The cost of spin 17/2 in Rg⁸⁸⁺

In atomic units and in the continuum, 23 electrons around a fixed charge 111 have H = Σ (pᵢ²/2 − 111/rᵢ) + Σ 1/rᵢⱼ, with 253 pairs. E is the lowest energy, and E′ the lowest with 20 spins up and 3 down (total spin at least 17/2). Bound Δ = E′ − E.

Final and intermediate bounds are rounded outwards (lower ones down, upper ones up), with their coefficients rounded in the safe direction. Percentages come from the printed numbers.

1. Bare shells. Each spin has n² places at −12321/(2n²). Freely filled, the shells hold 2, 8, 13. At spin 17/2 they hold 1, 4, 9, 6 up and 1, 2 down. Without repulsion,
E ≥ −(12321/2)·(2 + 8/4 + 13/9) = −67081/2 ≥ −33541,
E′ ≥ −(12321/2)·(2 + 6/4 + 9/9 + 6/16) = −480519/16 ≥ −30033.

2. Screened shells. Let v = δ/(e^(δr) − 1). Lowering the centrifugal 1/r² to v² + δv makes −111v solvable (Eckart), with levels −(111/n − nδ/2)²/2 for all ℓ < n. Once n²δ ≥ 222 a level counts as 0, which is higher. The two fillings give at least
S = −(111 − δ/2)² − 4(111/2 − δ)² − (13/2)(37 − 3δ/2)² = −67081/2 + 2553δ/2 − 151δ²/8;
S′ = −(111 − δ/2)² − 3(111/2 − δ)² − (9/2)(37 − 3δ/2)² = −110889/4 + 1887δ/2 − 107δ²/8, if δ ≥ 111/8, which unbinds n = 4 and leaves 6 of the 23 at zero energy.
A cloud with potential Q(1/r − v) turns p²/2 − 111/r into Q/111 of the screened operator plus 1 − Q/111 of the bare one, and each is filled separately.

3. Onsager's inequality. The kernel (1 − e^(−μr))/r < 1/r is positive definite, and completing its square about a potential u(r)/r with u(0) = 0 gives Σ 1/rᵢⱼ ≥ Σ u(rᵢ)/rᵢ − ½∫(u′² + u″²/μ²)dr − 23μ/2. For u = Q(1 − rv) the integral term is Q²(δ + δ³/(5μ²))(15 − π²)/36, and (15 − π²)/36 < 1/7. Here and below, the rows show each energy's best Q from a scan of integers, and one other.
Q = 23, μ = 1.4δ: E ≥ (23/111)S − (88/111)·33541 − (529/7 + 529/(35·1.4²) + 23·1.4/2)δ ≥ −33541 + 165.1δ − 3.912δ², at least −31800 for δ = 21.
Q = 26, μ = 1.5δ: E ≥ (26/111)S − (85/111)·33541 − (676/7 + 676/(35·1.5²) + 23·1.5/2)δ ≥ −33541 + 176.5δ − 4.422δ², at least −31780 for δ = 20.
Q = 23, μ = 1.4δ: E′ ≥ (23/111)S′ − (88/111)·30033 − (529/7 + 529/(35·1.4²) + 23·1.4/2)δ ≥ −29555 + 96.11δ − 2.772δ², at least −28723 for δ = 17.
Q = 25, μ = 1.5δ: E′ ≥ (25/111)S′ − (86/111)·30033 − (625/7 + 625/(35·1.5²) + 23·1.5/2)δ ≥ −29513 + 98.02δ − 3.013δ², at least −28717 for δ = 16.

4. Trial states. For this bound, take the fillings 1s² 2p⁶ 2s² 3d¹⁰ 3s² 3p¹ and 1s² 2p⁵ 2s¹ 3d⁵ 3s¹ 3p³ 4f⁶, which needn't be the atom's own. Average over determinants and drop exchange. By Newton's theorem each pair repels by at most ⟨1/r⟩ of its later member, so each subshell sees a point charge Z* and can be hydrogenic. Within a nodeless one there is a further factor 1 − C(4n, 2n)/16ⁿ, at most 5/8 for 1s, 0.73 for 2p, 0.78 for 3d and 0.81 for 4f. Some combination of hydrogenic 2p and 3p is orthogonal to the 2p already chosen, and serves as 3p with energy at most −Z*²/18; likewise for 2s and 3s.
1s²: Z* = 111 − 5/16 = 110.6875, energy −2·110.6875²/2 ≤ −12251
2p⁶: Z* = 111 − 2 − 2.5·0.73 = 107.175, energy −6·107.175²/8 ≤ −8614
2s²: Z* = 111 − 8 − 0.5 = 102.5, energy −2·102.5²/8 ≤ −2626
3d¹⁰: Z* = 111 − 10 − 4.5·0.78 = 97.49, energy −10·97.49²/18 ≤ −5280
3s²: Z* = 111 − 20 − 0.5 = 90.5, energy −2·90.5²/18 ≤ −910
3p¹: Z* = 111 − 22 = 89, energy −89²/18 ≤ −440
The sum gives E ≤ −30121.
1s²: Z* = 111 − 5/16 = 110.6875, energy −2·110.6875²/2 ≤ −12251
2p⁵ (3↑, 2↓): Z* = 111 − 2 − 2·0.73 = 107.54, energy −5·107.54²/8 ≤ −7228
2s¹ (1↑, 0↓): Z* = 111 − 7 = 104, energy −104²/8 = −1352
3d⁵ (5↑, 0↓): Z* = 111 − 8 − 2·0.78 = 101.44, energy −5·101.44²/18 ≤ −2858
3s¹ (1↑, 0↓): Z* = 111 − 13 = 98, energy −98²/18 ≤ −533
3p³ (3↑, 0↓): Z* = 111 − 14 − 1 = 96, energy −3·96²/18 = −1536
4f⁶ (6↑, 0↓): Z* = 111 − 17 − 2.5·0.81 = 91.975, energy −6·91.975²/32 ≤ −1586
The sum gives E′ ≤ −27344.

Result: Δ ≥ 30121 − 28717 = 1404 and Δ ≤ 31780 − 27344 = 4436. So the ground state of Rg⁸⁸⁺ has spin at most 15/2. The bare shells already prove this, with Δ ≥ 88. The interval from 1404 to 4436 is 86.4% as wide as the bare value of Δ, which step 1 puts at 33541 − 30033 = 3508. A numerical mean field gives −30667 and −27777, so Δ ≈ 2890 (uncertified).

Second case. E is the lowest energy, and E′ the lowest with 19 spins up and 4 down (total spin at least 15/2).

1. Bare shells. Each spin has n² places at −12321/(2n²). Freely filled, the shells hold 2, 8, 13. At spin 15/2 they hold 1, 4, 9, 5 up and 1, 3 down. Without repulsion,
E ≥ −(12321/2)·(2 + 8/4 + 13/9) = −67081/2 ≥ −33541,
E′ ≥ −(12321/2)·(2 + 7/4 + 9/9 + 5/16) = −998001/32 ≥ −31188.

2. Screened shells. The two fillings give at least
S = −(111 − δ/2)² − 4(111/2 − δ)² − (13/2)(37 − 3δ/2)² = −67081/2 + 2553δ/2 − 151δ²/8;
S′ = −(111 − δ/2)² − (7/2)(111/2 − δ)² − (9/2)(37 − 3δ/2)² = −234099/8 + 999δ − 111δ²/8, if δ ≥ 111/8, which unbinds n = 4 and leaves 5 of the 23 at zero energy.

3. Onsager's inequality. The kernel (1 − e^(−μr))/r < 1/r is positive definite, and completing its square about a potential u(r)/r with u(0) = 0 gives Σ 1/rᵢⱼ ≥ Σ u(rᵢ)/rᵢ − ½∫(u′² + u″²/μ²)dr − 23μ/2.
Q = 23, μ = 1.4δ: E ≥ (23/111)S − (88/111)·33541 − (529/7 + 529/(35·1.4²) + 23·1.4/2)δ ≥ −33541 + 165.1δ − 3.912δ², at least −31800 for δ = 21.
Q = 26, μ = 1.5δ: E ≥ (26/111)S − (85/111)·33541 − (676/7 + 676/(35·1.5²) + 23·1.5/2)δ ≥ −33541 + 176.5δ − 4.422δ², at least −31780 for δ = 20.
Q = 23, μ = 1.4δ: E′ ≥ (23/111)S′ − (88/111)·31188 − (529/7 + 529/(35·1.4²) + 23·1.4/2)δ ≥ −30789 + 107.6δ − 2.875δ², at least −29783 for δ = 19.
Q = 24, μ = 1.4δ: E′ ≥ (8/37)S′ − (29/37)·31188 − (576/7 + 576/(35·1.4²) + 23·1.4/2)δ ≥ −30772 + 109.2δ − 3δ², at least −29779 for δ = 18.

4. Trial states.
1s²: Z* = 111 − 5/16 = 110.6875, energy −2·110.6875²/2 ≤ −12251
2p⁶: Z* = 111 − 2 − 2.5·0.73 = 107.175, energy −6·107.175²/8 ≤ −8614
2s²: Z* = 111 − 8 − 0.5 = 102.5, energy −2·102.5²/8 ≤ −2626
3d¹⁰: Z* = 111 − 10 − 4.5·0.78 = 97.49, energy −10·97.49²/18 ≤ −5280
3s²: Z* = 111 − 20 − 0.5 = 90.5, energy −2·90.5²/18 ≤ −910
3p¹: Z* = 111 − 22 = 89, energy −89²/18 ≤ −440
The sum gives E ≤ −30121.
1s²: Z* = 111 − 5/16 = 110.6875, energy −2·110.6875²/2 ≤ −12251
2p⁶: Z* = 111 − 2 − 2.5·0.73 = 107.175, energy −6·107.175²/8 ≤ −8614
2s¹ (1↑, 0↓): Z* = 111 − 8 = 103, energy −103²/8 ≤ −1326
3d⁵ (5↑, 0↓): Z* = 111 − 9 − 2·0.78 = 100.44, energy −5·100.44²/18 ≤ −2802
3s¹ (1↑, 0↓): Z* = 111 − 14 = 97, energy −97²/18 ≤ −522
3p³ (3↑, 0↓): Z* = 111 − 15 − 1 = 95, energy −3·95²/18 ≤ −1504
4f⁵ (5↑, 0↓): Z* = 111 − 18 − 2·0.81 = 91.38, energy −5·91.38²/32 ≤ −1304
The sum gives E′ ≤ −28323.

Result: Δ ≥ 30121 − 29779 = 342 and Δ ≤ 31780 − 28323 = 3457. So the ground state of Rg⁸⁸⁺ has spin at most 13/2. The bare shells alone give Δ ≥ −1067, so the proof needs the screening. The interval from 342 to 3457 is 132% as wide as the bare value of Δ, which step 1 puts at 33541 − 31188 = 2353. A numerical mean field gives −30667 and −28768, so Δ ≈ 1899 (uncertified).